Eight impenetrable particles of unequal masses

Point particles of masses 1, 1, 4, 4, 6, 6, 4 and 1 keep that order in a hard box of length 1. H = −Σ(1/mᵢ)∂ᵢ², and ψ vanishes at every contact, so this is a billiard in an 8-simplex. Bound its ground energy E, in units of π².

Bounds are rounded outwards (lower ones down, upper ones up). Percentages come from the printed bounds.

Equal masses m are free fermions with E = 204/m, and adding mass lowers E, so 34 ≤ E ≤ 204.

Let s₀, …, s₈ be the gaps. Their product φ is positive, and its local energy Hφ/φ, whose minimum is a lower bound (Barta), is 2/(s₀s₁) + 2/(s₁s₂) + 1/(2s₂s₃) + 1/(2s₃s₄) + 1/(3s₄s₅) + 1/(3s₅s₆) + 1/(2s₆s₇) + 2/(s₇s₈). Apply AM–GM with the weights (7, 6, 3, 4, 3, 3, 3, 8)/37. The resulting monomial is least at s = (7, 13, 9, 7, 7, 6, 6, 11, 8)/74, so π²E ≥ 8×37³/(6¹⁸·7²⁸·8¹⁶·9⁹·11¹¹·12⁶·13¹³·16⁴·18⁶)^(1/37), or E ≥ 57.93.

Dropping the kinetic energy of every (k + 1)-th particle turns it into a wall that may stand anywhere. A block between walls costs e/length², and by Hölder the blocks together cost at least (Σ∛e)³. Unequal blocks are triangles and tetrahedra, certified by finite elements. Their e and all cube roots are rounded down.

k | frozen particles | blocks' masses and e | cost
1 | 1, 3, 5, 7 | (1) 1; (4) 1/4; (6) 1/6; (1) 1 | (1 + 0.629 + 0.550 + 1)³ ≥ 32.12
1 | 2, 4, 6, 8 | (1) 1; (4) 1/4; (6) 1/6; (4) 1/4 | (1 + 0.629 + 0.550 + 0.629)³ ≥ 22.14
2 | 1, 4, 7 | (1, 4) 2.812; (6, 6) 5/6; (1) 1 | (1.411 + 0.941 + 1)³ ≥ 37.66
2 | 2, 5, 8 | (1) 1; (4, 4) 5/4; (6, 4) 1.031 | (1 + 1.077 + 1.010)³ ≥ 29.41
2 | 3, 6 | (1, 1) 5; (4, 6) 1.031; (4, 1) 2.812 | (1.709 + 1.010 + 1.411)³ ≥ 70.44
3 | 1, 5 | (1, 4, 4) 6.327; (6, 4, 1) 5.678 | (1.849 + 1.784)³ ≥ 47.95
3 | 2, 6 | (1) 1; (4, 4, 6) 3.062; (4, 1) 2.812 | (1 + 1.452 + 1.411)³ ≥ 57.64
3 | 3, 7 | (1, 1) 5; (4, 6, 6) 2.713; (1) 1 | (1.709 + 1.394 + 1)³ ≥ 69.07
3 | 4, 8 | (1, 1, 4) 9.474; (6, 6, 4) 2.713 | (2.115 + 1.394)³ ≥ 43.20

Each particle moves in k of its k + 1 rows, so E ≥ 32.12 + 22.14 ≥ 54.26, E ≥ (37.66 + 29.41 + 70.44)/2 ≥ 68.75 and E ≥ (47.95 + 57.64 + 69.07 + 43.20)/3 ≥ 72.62. From above, try Πsᵃ, with a power a for each gap.

gap | adjacent Σ1/m | a | Σ(1/m)/(2a − 1) | mean s
s₀ | 1 | 3/2 | 1/2 | 4/35.5 = 0.113
s₁ | 1 + 1 = 2 | 2 | 2/3 | 5/35.5 = 0.141
s₂ | 1 + 1/4 = 5/4 | 7/4 | 1/2 | 4.5/35.5 = 0.127
s₃ | 1/4 + 1/4 = 1/2 | 5/4 | 1/3 | 3.5/35.5 = 0.099
s₄ | 1/4 + 1/6 = 5/12 | 5/4 | 5/18 | 3.5/35.5 = 0.099
s₅ | 1/6 + 1/6 = 1/3 | 1 | 1/3 | 3/35.5 = 0.085
s₆ | 1/6 + 1/4 = 5/12 | 5/4 | 5/18 | 3.5/35.5 = 0.099
s₇ | 1/4 + 1 = 5/4 | 7/4 | 1/2 | 4.5/35.5 = 0.127
s₈ | 1 | 3/2 | 1/2 | 4/35.5 = 0.113

With Σ(2a + 1) = 35.5 and the fourth column's sum, Dirichlet's integral gives π²E ≤ 34.5×33.5×(35/9)/4. A polynomial factor improves on it:

degree | terms | E ≤ | excess over 72.62 | time
0 | 1 | 113.9 | 57% | 6 ms
1 | 9 | 112.2 | 55% | 6 ms
2 | 45 | 102.7 | 41% | 8 ms
3 | 165 | 100.2 | 38% | 50 ms

So 72.62 ≤ E ≤ 100.2, where the lower bound is that of k = 3. The last trial state has the mean gaps (0.119, 0.152, 0.130, 0.095, 0.090, 0.083, 0.090, 0.126, 0.115).